The spinless Salpeter equation for a particle of mass 0.5 in a rounded cone

In the continuum in three dimensions (ħ = c = 1), H = √(p² + 0.25) + V(r), with V = √(1 + r²). Bound the lowest level E for ℓ = 0, 1 and 3. Gaps are relative to the kinetic energy, without the rest mass.

Bounds are rounded outwards (lower ones down, upper ones up). Gaps and other percentages come from the printed numbers.

Two local substitutes for the root give lower bounds. One is Herbst's inequality, which in the sector ℓ is |p| ≥ C/r with C = 2Γ(ℓ/2 + 1)²/Γ(ℓ/2 + ½)². It's applied after √(p² + 0.25) ≥ s|p| + 0.5√(1 − s²) for any s in [0, 1]. The other uses that the square root is operator monotone: for any φ(r), 0.25 + p² ≥ M = 0.25 + φ′ + (2ℓ + 2)φ/r − φ², so H ≥ V + √M if M ≥ 0. From above, the root lies below each tangent (0.25 + p² + μ²)/(2μ), which gives a Schrödinger operator, and Ritz's method can take it exactly in momentum space. All bounds are proved in interval arithmetic. Brackets show the gap to the best bound on the other side.

For ℓ = 0, where the kinetic energy is about 0.676 (uncertified):
- With C = 2/π and s = 0.83, V + 0.83C/r ≥ 1.9323, with its minimum at r ≈ 0.89, and the mass adds about 0.2789, so E ≥ 2.211 (84%).
- φ = 3.5r/(4 + r²) gives M = 0.25 + 10.5/(4 + r²) − 19.25r²/(4 + r²)² and E ≥ 2.671 (16%), tightest at r ≈ 0.97.
- φ = 4.4r/(4 + r²) − 0.24r/√(1 + r²) gives M = 0.25 − 0.72/√(1 + r²) − 0.0576r²/(1 + r²) + 13.2/(4 + r²) + 0.24r²/(1 + r²)^(3/2) + 2.112r²/((4 + r²)√(1 + r²)) − 28.16r²/(4 + r²)² and E ≥ 2.682 (14%), tightest at r ≈ 0 and 1.1.
- The best φ solves a Klein–Gordon problem: a validated node count shows 0.25 + p² ≥ max(2.715 − V, 0)², so E ≥ 2.715 (9.2%).
- The nonrelativistic tangent μ = 0.5 adds 0.5 to the level of p² + V, at most 2.6641, so E ≤ 3.165 (67%).
- The tangent μ = 1.2 adds about 0.7042 to the level of p²/2.4 + V, at most 2.1428, so E ≤ 2.847 (20%).
- The radial function e^(−1.2r) has ⟨V⟩ ≈ 1.6578 and ⟨p²⟩ = 1.44, so Jensen's inequality would put its kinetic term below 1.3000. Its momentum density, ∝ p²/(p² + 1.44)⁴, gives about 1.1632, so E ≤ 2.821 (16%).
- Polynomials of 4, 6 and 8 terms times e^(−2r) give E ≤ 2.77750, 2.77711 and 2.77710 (1.2 s).
So 2.715 ≤ E ≤ 2.77710, a gap of 9.2%. The last Ritz step gained under 0.1% of that.

For ℓ = 1, where the kinetic energy is about 1.01 (uncertified):
- With C = π/2 and s = 0.92, V + 0.92C/r ≥ 2.75, with its minimum at r ≈ 1.3, and the mass adds about 0.196, so E ≥ 2.94 (46%).
- φ = 5r/(4 + r²) gives M = 0.25 + 25/(4 + r²) − 35r²/(4 + r²)² and E ≥ 3.29 (11%), tightest at r ≈ 1.6.
- φ = 5.8r/(4 + r²) − 0.4r/(1 + r²) gives M = 0.25 − 2/(1 + r²) + 29/(4 + r²) + 0.64r²/(1 + r²)² + 4.64r²/((1 + r²)(4 + r²)) − 45.24r²/(4 + r²)² and E ≥ 3.318 (8.7%), tightest at r ≈ 1.7.
- The best φ gives E ≥ 3.368 (3.7%).
- The nonrelativistic tangent μ = 0.5 adds 0.5 to the level of p² + V, at most 3.5929, so E ≤ 4.093 (72%).
- The tangent μ = 1.5 adds about 0.8333 to the level of p²/3 + V, at most 2.6411, so E ≤ 3.475 (11%).
- The radial function r e^(−1.6r) has ⟨V⟩ ≈ 1.8922 and ⟨p²⟩ = 2.56, so Jensen's inequality would put its kinetic term below 1.6764. Its momentum density, ∝ p⁴/(p² + 2.56)⁶, gives about 1.5475, so E ≤ 3.440 (7.1%).
- Polynomials of 4, 6 and 8 terms times r e^(−2.5r) give E ≤ 3.40562, 3.40551 and 3.40551 (1.3 s).
So 3.368 ≤ E ≤ 3.40551, a gap of 3.7%. The last Ritz step gained under 0.1% of that.

For ℓ = 3, where the kinetic energy is about 1.55 (uncertified):
- With C = 9π/8 and s = 0.97, V + 0.97C/r ≥ 3.949, with its minimum at r ≈ 2.0, and the mass adds about 0.122, so E ≥ 4.07 (22%).
- φ = 7r/(4 + r²) gives M = 0.25 + 63/(4 + r²) − 63r²/(4 + r²)² and E ≥ 4.27 (9.4%), tightest at r ≈ 2.1.
- φ = 6r/(4 + r²) + 4.7r/(25 + r²) gives M = 0.25 + 54/(4 + r²) + 42.3/(25 + r²) − 48r²/(4 + r²)² − 56.4r²/((25 + r²)(4 + r²)) − 31.49r²/(25 + r²)² and E ≥ 4.31 (6.8%), tightest at r ≈ 2.2.
- The best φ gives E ≥ 4.399 (1.1%).
- The nonrelativistic tangent μ = 0.5 adds 0.5 to the level of p² + V, at most 5.2044, so E ≤ 5.705 (84%).
- The tangent μ = 2.1 adds about 1.1095 to the level of p²/4.2 + V, at most 3.3662, so E ≤ 4.476 (5.0%).
- The radial function r³ e^(−2.1r) has ⟨V⟩ ≈ 2.3844 and ⟨p²⟩ = 4.41, so Jensen's inequality would put its kinetic term below 2.1588. Its momentum density, ∝ p⁸/(p² + 4.41)¹⁰, gives about 2.0553, so E ≤ 4.440 (2.6%).
- Polynomials of 4, 6 and 8 terms times r³ e^(−3r) give E ≤ 4.41540, 4.41533 and 4.41533 (1.9 s).
So 4.399 ≤ E ≤ 4.41533, a gap of 1.1%. The last Ritz step gained under 0.1% of that.

The step from ℓ = 0 to ℓ = 1 is therefore between 0.590 and 0.691.